The order of the low levels of He₂H³⁺ (isosceles triangle with apex angle 150°, R = 1.25 bohr)

Two electrons move in the continuum around fixed nuclei: He(1) and He(2) are each a distance R from H, at an angle of 150°, where R = 1.25. In atomic units Ĥ = h₁ + h₂ + 1/r₁₂, with h = −∇²/2 − 2/r_He(1) − 1/r_H − 2/r_He(2). Energies omit the nuclear repulsion, 2·2/1.25 + 4/2.415 ≈ 4.856. The point group is C2v, with He(1) at (0, 1.21, −0.06), H at (0, 0, 0.26) and He(2) at (0, −1.21, −0.06). Levels are numbered 1¹A₁, 2¹A₁, … in each sector. How much of their order can be proved?

Bounds are rounded outwards (lower ones down, upper ones up). Gaps come from the printed numbers.

The states of h below −0.95 are counted by the eigenvalues above 1 of its Birman–Schwinger kernel. Expanding that in 1518 Sturmians, with a bound on the rest, shows that eigenvalue number 15 is at most 0.976, so there are only 14: 7×a₁ + 3×b₂ + 3×b₁ + a₂. Gaussian orbitals |i⟩ approximate those, and 3×b₂ + 6×a₁ + 3×b₁ + a₂ more allow for correlation. Bounds on their residuals prove h ≥ Σ eᵢ|i⟩⟨i| − 0.95(1 − P), where P projects on all 27. These are the main ones used below, with their radius about the centre of charge, their mean inverse distance from each kind of centre (which shows where they sit) and their e:

orbital | √⟨r²⟩ | ⟨1/r_He(1)⟩ | ⟨1/r_H⟩ | e
1a₁ | 1.20 | 1.12 | 1.13 | −3.924
1b₂ | 1.41 | 1.30 | 0.80 | −3.504
2a₁ | 1.50 | 0.88 | 1.18 | −2.225
1b₁ | 1.79 | 0.58 | 0.70 | −1.942
3a₁ | 1.8 | 0.63 | 0.69 | −1.913
4a₁ | 2.5 | 0.49 | 0.52 | −1.552
3b₂ | 3.0 | 0.48 | 0.42 | −1.340

Without repulsion a configuration has its bare energy, the sum of its e. A state with an electron outside P is only known to lie above −3.924 − 0.95 = −4.874, a ceiling on every bound from these orbitals. Bazley's projection restores part of the repulsion: by Cauchy–Schwarz, 1/r₁₂ is at least the operator that is (Q r₁₂ Q)⁻¹ on a set Q of configurations and 0 elsewhere, so that replacement lowers every level. Here Q holds all 729 products, and the true Ĥ in the same space gives upper bounds (11 s). Each gap is relative to the level's distance below the one-electron ion at −3.923.

level | leading configuration (uncertified) | its bare energy | lower | upper | gap
1¹A₁ | (1a₁)² 87% | −3.924 − 3.924 = −7.848 | −7.128 | −7.108 | 0.63%
1³B₂ | 1a₁ 1b₂ 99% | −3.924 − 3.504 = −7.428 | −6.941 | −6.934 | 0.23%
1¹B₂ | 1a₁ 1b₂ 94% | −3.924 − 3.504 = −7.428 | −6.399 | −6.326 | 3.0%
2¹A₁ | (1b₂)² 79% | −3.504 − 3.504 = −7.008 | −6.182 | −6.121 | 2.8%
1³A₁ | 1a₁ 2a₁ 97% | −3.924 − 2.225 = −6.149 | −5.554 | −5.539 | 0.93%
3¹A₁ | 1a₁ 2a₁ 58% | −3.924 − 2.225 = −6.149 | −5.362 | −5.320 | 3.0%
1³B₁ | 1a₁ 1b₁ 97% | −3.924 − 1.942 = −5.866 | −5.350 | −5.341 | 0.63%
2³A₁ | 1a₁ 3a₁ 95% | −3.924 − 1.913 = −5.837 | −5.313 | −5.302 | 0.80%
1¹B₁ | 1a₁ 1b₁ 93% | −3.924 − 1.942 = −5.866 | −5.283 | −5.264 | 1.4%
4¹A₁ | 1a₁ 3a₁ 59% | −3.924 − 1.913 = −5.837 | −5.207 | −5.160 | 3.8%
2³B₂ | 1b₂ 2a₁ 96% | −3.504 − 2.225 = −5.729 | −5.172 | −5.155 | 1.4%
3³A₁ | 1a₁ 4a₁ 97% | −3.924 − 1.552 = −5.476 | −5.071 | −5.057 | 1.2%
2¹B₂ | 1b₂ 2a₁ 41% | −3.504 − 2.225 = −5.729 | −5.058 | −5.036 | 2.0%
5¹A₁ | 1a₁ 4a₁ 91% | −3.924 − 1.552 = −5.476 | −5.040 | −5.010 | 2.8%
1¹A₂ | 1b₂ 1b₁ 61% | −3.504 − 1.942 = −5.446 | −4.997 | −4.989 | 0.75%
1³A₂ | 1b₂ 1b₁ 70% | −3.504 − 1.942 = −5.446 | −4.976 | −4.967 | 0.86%
3³B₂ | 1b₂ 3a₁ 55% | −3.504 − 1.913 = −5.417 | −4.953 | −4.941 | 1.2%
3¹B₂ | 1a₁ 3b₂ 62% | −3.924 − 1.340 = −5.264 | −4.924 | −4.896 | 2.9%
4³B₂ | 1a₁ 3b₂ 86% | −3.924 − 1.340 = −5.264 | −4.903 | −4.888 | 1.6%

The same calculation puts every other level at −4.874 or above, so exactly 10·1 + 9·3 = 37 states lie lower, counting each level's spin and spatial degeneracy. The proved order is 1¹A₁ < 1³B₂ < 1¹B₂ < 2¹A₁ < 1³A₁ < {3¹A₁, 1³B₁} < 2³A₁ < 1¹B₁ < {4¹A₁, 2³B₂} < {3³A₁, 2¹B₂, 5¹A₁} < 1¹A₂ < 1³A₂ < 3³B₂ < {3¹B₂, 4³B₂}, with chains of overlapping enclosures in braces. Within braces, 3³A₁ lies below 5¹A₁. Repulsion puts 2³A₁ below 1¹B₁, although 1a₁ 3a₁ starts 0.029 above 1a₁ 1b₁.

Separate Temple–Lehmann bounds with correlated Gaussians narrow 1¹A₁ to [−7.1102565, −7.1102449], 1³B₂ to [−6.93505913, −6.93505479], 1¹B₂ to [−6.3339699, −6.3339519] and 2¹A₁ to [−6.127430, −6.127352].

Where one configuration makes up at least half of both a triplet and a singlet of the same symmetry, the best of these enclosures test Hund's rule. The means are those of the pure configuration in each spin:

configuration | levels | ⟨r₁₂⟩ | ⟨1/r₁₂⟩ | singlet − triplet | lower level
1a₁ 1b₂ | 1³B₂, 1¹B₂ | 2.21, 1.10 | 0.504, 1.22 | [0.60108489, 0.60110723] | triplet
1a₁ 2a₁ | 1³A₁, 3¹A₁ | 1.83, 1.63 | 0.635, 0.930 | [0.177, 0.234] | triplet
1a₁ 1b₁ | 1³B₁, 1¹B₁ | 2.10, 1.89 | 0.553, 0.676 | [0.058, 0.086] | triplet
1a₁ 3a₁ | 2³A₁, 4¹A₁ | 2.08, 1.90 | 0.562, 0.698 | [0.095, 0.153] | triplet
1a₁ 4a₁ | 3³A₁, 5¹A₁ | 2.64, 2.61 | 0.436, 0.500 | [0.017, 0.061] | triplet
1b₂ 1b₁ | 1³A₂, 1¹A₂ | 2.14, 2.11 | 0.546, 0.601 | [−0.030, −0.013] | singlet
1a₁ 3b₂ | 4³B₂, 3¹B₂ | 3.01, 2.99 | 0.401, 0.454 | [−0.036, 0.007] | undecided